Adding strictly correlated electrons to 5 sites of a simple cubic lattice

A finite lattice model has any number of electrons, at most one per site. The sites are A (0,0,0), B (0,0,1), C (2,0,0), D (2,1,0), E (3,1,0). The Coulomb pair energy 120/r is rounded to w = 120, 85, 60, 54, 49, 38, 36 at squared distances r² = 1, 2, 4, 5, 6, 10, 11. For 0 ≤ x ≤ 0.4 the mean occupations are ρ = A 0.9, B 0.6 + x, C 0.8, D 0.1 + x, E x. A plan is a mixture of configurations (lists of occupied sites) with these means, and V(x) is the least mean repulsion of any plan.

The pair energies are
    B  C   D   E
A 120 60  54  38
B     54  49  36
C        120  85
D            120

Lower bounds. For a potential u on the sites, let c be the least of repulsion minus summed u over the 32 configurations. Averaging over a plan gives V(x) ≥ c + Σ u_i ρ_i(x), a line of slope u_B + u_D + u_E. Each u below is optimal at the stated x, and a configuration that attains c is in brackets.
1. At x = 0, u = (180, 174, 114, 103, 74) has c = 234 − 468 = −234 (ABC) and Σuρ = 367.9 + 351x, so V ≥ 133.9 + 351x.
2. At x = 0.4, u = (234, 223, 234, 223, 159) has c = 457 − 914 = −457 (ABCD) and Σuρ = 553.9 + 605x, so V ≥ 96.9 + 605x.
3. Lines 1 and 2 cross at x ≈ 0.15, where u = (182, 174, 182, 171, 123) has c = 234 − 538 = −304 (ABC) and Σuρ = 430.9 + 468x, so V ≥ 126.9 + 468x.
4. Lines 1 and 3 cross at x ≈ 0.06, where u = (180, 174, 161, 150, 121) has c = 234 − 515 = −281 (ABC) and Σuρ = 410.2 + 445x, so V ≥ 129.2 + 445x.
5. Lines 2 and 3 cross at x ≈ 0.22, where u = (221, 210, 221, 210, 159) has c = 393 − 811 = −418 (ABCE) and Σuρ = 522.7 + 579x, so V ≥ 104.7 + 579x.

Upper bounds. At both ends, and wherever the highest line changes, a plan attains it:
x = 0: 0.4 AC + 0.3 ABC + 0.1 AB + 0.1 ABD + 0.1 BC costs 0.4·60 + 0.3·234 + 0.1·120 + 0.1·223 + 0.1·54 = 133.9.
Lines 1 and 4, x = 4.7/94 = 0.05: 0.35 ABC + 0.35 AC + 0.15 ABD + 0.1 BC + 0.05 ABE costs 0.35·234 + 0.35·60 + 0.15·223 + 0.1·54 + 0.05·194 = 151.45.
Lines 4 and 3, x = 2.3/23 = 0.1: 0.4 ABC + 0.3 AC + 0.2 ABD + 0.1 BCE costs 0.4·234 + 0.3·60 + 0.2·223 + 0.1·175 = 173.7.
Lines 3 and 5, x = 22.2/111 = 0.2: 0.5 ABC + 0.2 ABD + 0.2 ACE + 0.1 BCD costs 0.5·234 + 0.2·223 + 0.2·183 + 0.1·223 = 220.5.
Lines 5 and 2, x = 7.8/26 = 0.3: 0.3 ABC + 0.3 ABCE + 0.2 ABD + 0.1 ACD + 0.1 BCD costs 0.3·234 + 0.3·393 + 0.2·223 + 0.1·234 + 0.1·223 = 278.4.
x = 0.4: 0.4 ABCE + 0.2 ABCD + 0.2 ABD + 0.1 ABC + 0.1 BCD costs 0.4·393 + 0.2·457 + 0.2·223 + 0.1·234 + 0.1·223 = 338.9.
Mixing neighbouring plans attains it in between, so V is exact throughout. Its greatest sag below its end-to-end chord is 15.9, and relative to that the largest gap was 63% with 2 lines and 13% with 3 or 4.

At a kink two potentials are optimal, so their difference stops a combination of counts n from fluctuating:
x | slope | in every optimal plan
0.05 | 351 → 445 | n(CDE) = 1
0.1 | 445 → 468 | 21n(CD) + 2n(AE) = 23
0.2 | 468 → 579 | 13n(ACD) + 12n(BE) = 38
0.3 | 579 → 605 | n(ABCD) = 3
For any bias b between 468 and 579, V(x) − bx is least at x = 0.2. Of the slope's overall rise of 254, the kink where the total number is sharp carries 111 at x = 0.2 (three electrons).